A quantum dot of 19 unit cubes in two layers

Layer 1:
· · A B ·
· C D E F
G H I J ·

Layer 2:
· · K L ·
· M N O ·
P Q R S ·

Layers are stacked along z, with x to the right and y up the page. Bound the lowest eigenvalue λ of the continuum −∇² in the union of A to S, with ψ = 0 on its surface. How is the kinetic energy shared between the directions?

Bounds, including the ranges in percent, are rounded outwards (lower ones down, upper ones up). Gaps and those ranges come from the printed bounds.

Enlarging the dot lowers λ, so the enclosing 5×3×2 box gives λ ≥ π²(1/25 + 1/9 + 1/4) ≥ 3.958. The ball of the same volume 19, with a radius just under 1.6554, lies lower too (Faber–Krahn), so λ ≥ π²/1.6554² ≥ 3.601. Along a wall-to-wall chord of length ℓ, the kinetic energy is at least π²/ℓ² per unit probability. Summed over the axis-parallel chords through a point, 1/ℓ² is 1/16 + 1/9 + 1/4 = 61/144 in D, E, I, J, R and S; 1/9 + 1/9 + 1/4 = 17/36 in N and O; 1/16 + 1/4 + 1/4 = 9/16 in C, H and Q; 1/9 + 1/4 + 1/4 = 11/18 in A, B, K, L and M; 1/16 + 1/4 + 1 = 21/16 in G and P; 1/16 + 1 + 1 = 33/16 in F. So λ ≥ 61π²/144 ≥ 4.180.

A plane section, which costs at least its own lowest level (certified separately), can replace two of the chords. Each cube then pays for its section and for the chord normal to it.

normal | sections and their lower bounds | a cheapest cube | λ ≥
x | ADIKNR, BEJLOS 3.56; CHMQ 4.93; GP 12.33; F 19.73 | D: 3.56 + π²/16 | 4.17
y | GHIJPQRS 3.08; CDEFMNO 3.49; ABKL 4.93 | I: 3.08 + π²/9 | 4.17
z | ABCDEFGHIJ 2.55; KLMNOPQRS 2.69 | A: 2.55 + π²/4 | 5.01

The inscribed 2×3×2 box ABDEIJKLNORS gives λ ≤ 11π²/18 ≤ 6.032. A better trial state mixes the normalized ground states of two boxes, each extended by zero: u₁ on ABDEIJKLNORS (2×3×2, level 6.032) and u₂ on CDEHIJMNOQRS (3×2×2, level 6.032). Where they overlap, (∫uᵢuⱼ, ∫∇uᵢ·∇uⱼ) is (0.656, 3.06) for u₁u₂. These are rounded to the safe side, and ψ = u₁ + u₂ has ∫ψ² ≥ 3.312 and ∫|∇ψ|² ≤ 18.184, so λ ≤ 5.491.

Hersch's method gives each shared face its own number p, and adds p∫ψ² over that face to the energy on one side and −p∫ψ² on the other, which changes nothing in total. Each cube then separates into intervals with these Robin coefficients at their ends (∞ at walls), and λ is at least the lowest cube's level. The table gives each interval's two coefficients and its ground state, with rounded constants and coordinates measured within the cube, and adds up the exact levels, each rounded down.

cube | x ends: ground state | y | z | level ≥
A | (∞, 0.29): sin(1.74x) | (−1.16, ∞): sinh(0.704(1−y)) | (∞, 0): sin(πz/2) | 3.01 − 0.50 + 2.46 = 4.97
B | (−0.29, ∞): sin(1.36(1−x)) | (−0.8, ∞): sin(0.759(1−y)) | (∞, 0.05): sin(1.60z) | 1.85 + 0.57 + 2.56 = 4.98
C | (∞, −1.08): sinh(0.494x) | (0.14, ∞): sin(1.66(1−y)) | (∞, 0.01): sin(1.58z) | −0.25 + 2.73 + 2.48 = 4.96
D | (1.08, 0.38): cos(1.11x − 0.77) | (0.4, 1.16): cos(1.14y − 0.34) | (∞, 0): sin(πz/2) | 1.22 + 1.28 + 2.46 = 4.96
E | (−0.38, 3.84): sin(0.947(1−x) + 0.24) | (0.68, 0.8): cos(1.15y − 0.54) | (∞, 0.16): sin(1.67z) | 0.89 + 1.31 + 2.77 = 4.97
F | (−3.84, ∞): sinh(3.84(1−x)) | (∞, ∞): sin(πy) | (∞, ∞): sin(πz) | −14.72 + 9.86 + 9.86 = 5.00
G | (∞, −2.74): sinh(2.72x) | (∞, ∞): sin(πy) | (∞, 0.01): sin(1.58z) | −7.38 + 9.86 + 2.48 = 4.96
H | (2.74, −0.57): sin(0.591x + 0.21) | (∞, −0.14): sin(1.48y) | (∞, −0.01): sin(1.56z) | 0.34 + 2.17 + 2.44 = 4.95
I | (0.57, 0.43): cos(0.958x − 0.54) | (∞, −0.4): sin(1.26y) | (∞, 0): sin(πz/2) | 0.91 + 1.59 + 2.46 = 4.96
J | (−0.43, ∞): sin(1.24(1−x)) | (∞, −0.68): sin(0.949y) | (∞, 0.05): sin(1.60z) | 1.52 + 0.90 + 2.56 = 4.98
K | (∞, 0.34): sin(1.76x) | (−1.19, ∞): sinh(0.769(1−y)) | (0, ∞): cos(πz/2) | 3.10 − 0.60 + 2.46 = 4.96
L | (−0.34, ∞): sin(1.32(1−x)) | (−0.69, ∞): sin(0.935(1−y)) | (−0.05, ∞): sin(1.54(1−z)) | 1.73 + 0.87 + 2.36 = 4.96
M | (∞, −1.07): sinh(0.461x) | (0.15, ∞): sin(1.66(1−y)) | (−0.01, ∞): sin(1.56(1−z)) | −0.22 + 2.75 + 2.44 = 4.97
N | (1.07, 0.35): cos(1.09x − 0.78) | (0.42, 1.19): cos(1.15y − 0.35) | (0, ∞): cos(πz/2) | 1.18 + 1.32 + 2.46 = 4.96
O | (−0.35, ∞): sin(1.31(1−x)) | (0.56, 0.69): cos(1.06y − 0.49) | (−0.16, ∞): sin(1.46(1−z)) | 1.71 + 1.12 + 2.13 = 4.96
P | (∞, −2.73): sinh(2.71x) | (∞, ∞): sin(πy) | (−0.01, ∞): sin(1.56(1−z)) | −7.33 + 9.86 + 2.44 = 4.97
Q | (2.73, −0.57): sin(0.590x + 0.21) | (∞, −0.15): sin(1.47y) | (0.01, ∞): sin(1.58(1−z)) | 0.34 + 2.15 + 2.48 = 4.97
R | (0.57, 0.48): cos(0.981x − 0.53) | (∞, −0.42): sin(1.25y) | (0, ∞): cos(πz/2) | 0.96 + 1.55 + 2.46 = 4.97
S | (−0.48, ∞): sin(1.19(1−x)) | (∞, −0.56): sin(1.10y) | (−0.05, ∞): sin(1.54(1−z)) | 1.40 + 1.20 + 2.36 = 4.96

Hence λ ≥ 4.95, set by H, which falls short of the planes' 5.01. Subdividing tightens this. Each row below uses the optimal p on its grid for the lower bound, and Rayleigh–Ritz with piecewise triquadratic functions for the upper one. Graded parts grow as 1:3:5 from both ends.

parts per side | numbers p | functions | lower | upper | gap/upper | time
1 | 32 | 71 | 4.98 | 5.19 | 4.0% | 9 ms
2 equal | 356 | 855 | 5.047 | 5.147 | 1.9% | 50 ms
4 equal | 3248 | 8207 | 5.090 | 5.138 | 0.93% | 0.8 s
4 graded | 3248 | 8207 | 5.100 | 5.135 | 0.68% | 0.9 s
6 graded | 11412 | 29351 | 5.115 | 5.133 | 0.35% | 9.8 s

Let T be the ground state's kinetic energy along one axis. Multiplying that term by t is the same as dividing lengths along the axis by √t, and the new level is at most 5.133 + (t − 1)T.

axis | t | lower | upper | hence
x | 0.64 | 4.633 | 4.658 | T ≤ 1.39
x | 1.44 | 5.620 | 5.665 | T ≥ 1.10
y | 0.64 | 4.579 | 4.609 | T ≤ 1.54
y | 1.44 | 5.689 | 5.727 | T ≥ 1.26
z | 0.64 | 4.207 | 4.242 | T ≤ 2.58
z | 1.44 | 6.190 | 6.225 | T ≥ 2.40

With 5.115 ≤ λ ≤ 5.133, T is 21% to 28% of λ along x (the best trial state has 24.5%), 24% to 31% of λ along y (the best trial state has 27.2%) and 46% to 51% of λ along z (the best trial state has 48.3%).